Overlapping pair projectors on a graph of eight sites and nine bonds

Each site has d states, and Pᵢⱼ projects two sites on the pair state (i,j) = Σₖ|kk⟩/√d. Enclose the lowest eigenvalue E₀ of
  (a) H = −P₁₂ − P₁₃ − P₁₄ − 2P₂₅ − 2P₃₅ − 2P₄₅ − 3P₅₆ − 3P₅₇ − 3P₅₈, with d = 3
  (b) H = −2P₁₂ − 2P₁₃ − 2P₁₄ − P₂₅ − P₃₅ − P₄₅ − 2P₅₆ − 2P₅₇ − 2P₅₈, with d = 3
  (c) H = −2P₁₂ − 2P₁₃ − 2P₁₄ − P₂₅ − P₃₅ − P₄₅ − 4P₅₆ − 4P₅₇ − 4P₅₈, with d = 3

Bounds, including intermediate ones, are rounded outwards (lower ones down, upper ones up). Percentages come from the rounded numbers as printed.

(a) Giving each term its own lowest eigenvalue, E₀ ≥ −18. Two projectors that share a site obey PP′P = P/d², so their ranges overlap by 1/d. Divide each bond's coupling into weights w for its two ends. Around one site, Σ wP is then at most the top eigenvalue of the Gram matrix with diagonal w and other entries √(ww′)/d. That matrix is diagonal plus rank one, so a number λ, no less than any w, is at least that eigenvalue if Σ w/(dλ − (d − 1)w) ≤ 1. Split −H into the left sides of
  P₁₂ + P₁₃ + P₁₄ ≤ 5/3, as 1/3 + 1/3 + 1/3 = 1
  2P₂₅ + 2P₃₅ + 2P₄₅ + 3P₅₆ + 3P₅₇ + 3P₅₈ ≤ 6.76, as 2/16.28 + 2/16.28 + 2/16.28 + 3/14.28 + 3/14.28 + 3/14.28 ≤ 0.9989
So E₀ ≥ −632/75 ≥ −8.4267.

For an upper bound, take a + b + c with a = (1,2)(3,4)(5,6)(7,8), b = (1,2)(3,4)(5,7)(6,8), c = (1,2)(3,4)(5,8)(6,7). Two such products, drawn together, form loops, and overlap by d^(loops − pairs). Pᵢⱼ multiplies that by 1 if i and j are an odd number of steps apart on a loop, by 1/d if an even number, and by 1/d² if on different loops. So
  ⟨a|H|a⟩ = −(4 + 14/9) = −50/9
  ⟨a|b⟩ = 1/3, ⟨a|H|b⟩ = −(1/3)(7 + 3/3 + 8/9) = −80/27
  ⟨a|c⟩ = 1/3, ⟨a|H|c⟩ = −(1/3)(7 + 3/3 + 8/9) = −80/27
  ⟨b|H|b⟩ = −(4 + 14/9) = −50/9
  ⟨b|c⟩ = 1/3, ⟨b|H|c⟩ = −(1/3)(7 + 3/3 + 8/9) = −80/27
  ⟨c|H|c⟩ = −(4 + 14/9) = −50/9
and ⟨H⟩ = [−50/9 + 2·(−80/27) + 2·(−80/27) − 50/9 + 2·(−80/27) − 50/9]/[1 + 2·(1/3) + 2·(1/3) + 1 + 2·(1/3) + 1] = −62/9 ≤ −6.8888.

Hence −8.4267 ≤ E₀ ≤ −6.8888, a gap of 31% of the trial energy's depth below the spectrum's mean (at −2). Numerically (uncertified) E₀ ≈ −8.3193, so the upper bound has 93% of the slack.

(b) Term by term, E₀ ≥ −15. Split −H into the left sides of
  2P₁₂ + 2P₁₃ + 2P₁₄ ≤ 10/3, as 2/6 + 2/6 + 2/6 = 1
  P₂₅ + P₃₅ + P₄₅ + 2P₅₆ + 2P₅₇ + 2P₅₈ ≤ 4.15, as 1/10.45 + 1/10.45 + 1/10.45 + 2/8.45 + 2/8.45 + 2/8.45 ≤ 0.9972
So E₀ ≥ −449/60 ≥ −7.4834.

For an upper bound, take a + b + c with a = (1,2)(3,4)(5,6)(7,8), b = (1,2)(3,4)(5,7)(6,8), c = (1,2)(3,4)(5,8)(6,7). So
  ⟨a|H|a⟩ = −(4 + 11/9) = −47/9
  ⟨a|b⟩ = 1/3, ⟨a|H|b⟩ = −(1/3)(6 + 2/3 + 7/9) = −67/27
  ⟨a|c⟩ = 1/3, ⟨a|H|c⟩ = −(1/3)(6 + 2/3 + 7/9) = −67/27
  ⟨b|H|b⟩ = −(4 + 11/9) = −47/9
  ⟨b|c⟩ = 1/3, ⟨b|H|c⟩ = −(1/3)(6 + 2/3 + 7/9) = −67/27
  ⟨c|H|c⟩ = −(4 + 11/9) = −47/9
and ⟨H⟩ = [−47/9 + 2·(−67/27) + 2·(−67/27) − 47/9 + 2·(−67/27) − 47/9]/[1 + 2·(1/3) + 2·(1/3) + 1 + 2·(1/3) + 1] = −55/9 ≤ −6.1111.

Hence −7.4834 ≤ E₀ ≤ −6.1111, a gap of 31% of the trial energy's depth below the spectrum's mean (at −5/3). Numerically E₀ ≈ −7.4103, so the upper bound has 95% of the slack.

(c) Term by term, E₀ ≥ −21. Split −H into the left sides of
  2P₁₂ + 2P₁₃ + 2P₁₄ ≤ 10/3, as 2/6 + 2/6 + 2/6 = 1
  P₂₅ + P₃₅ + P₄₅ + 4P₅₆ + 4P₅₇ + 4P₅₈ ≤ 7.37, as 1/20.11 + 1/20.11 + 1/20.11 + 4/14.11 + 4/14.11 + 4/14.11 ≤ 0.9997
So E₀ ≥ −3211/300 ≥ −10.7034.

For an upper bound, take a + b + c with a = (1,2)(3,4)(5,6)(7,8), b = (1,2)(3,4)(5,7)(6,8), c = (1,2)(3,4)(5,8)(6,7). So
  ⟨a|H|a⟩ = −(6 + 15/9) = −23/3
  ⟨a|b⟩ = 1/3, ⟨a|H|b⟩ = −(1/3)(10 + 4/3 + 7/9) = −109/27
  ⟨a|c⟩ = 1/3, ⟨a|H|c⟩ = −(1/3)(10 + 4/3 + 7/9) = −109/27
  ⟨b|H|b⟩ = −(6 + 15/9) = −23/3
  ⟨b|c⟩ = 1/3, ⟨b|H|c⟩ = −(1/3)(10 + 4/3 + 7/9) = −109/27
  ⟨c|H|c⟩ = −(6 + 15/9) = −23/3
and ⟨H⟩ = [−23/3 + 2·(−109/27) + 2·(−109/27) − 23/3 + 2·(−109/27) − 23/3]/[1 + 2·(1/3) + 2·(1/3) + 1 + 2·(1/3) + 1] = −85/9 ≤ −9.4444.

Hence −10.7034 ≤ E₀ ≤ −9.4444, a gap of 18% of the trial energy's depth below the spectrum's mean (at −7/3). Numerically E₀ ≈ −10.6444, so the upper bound has 95% of the slack.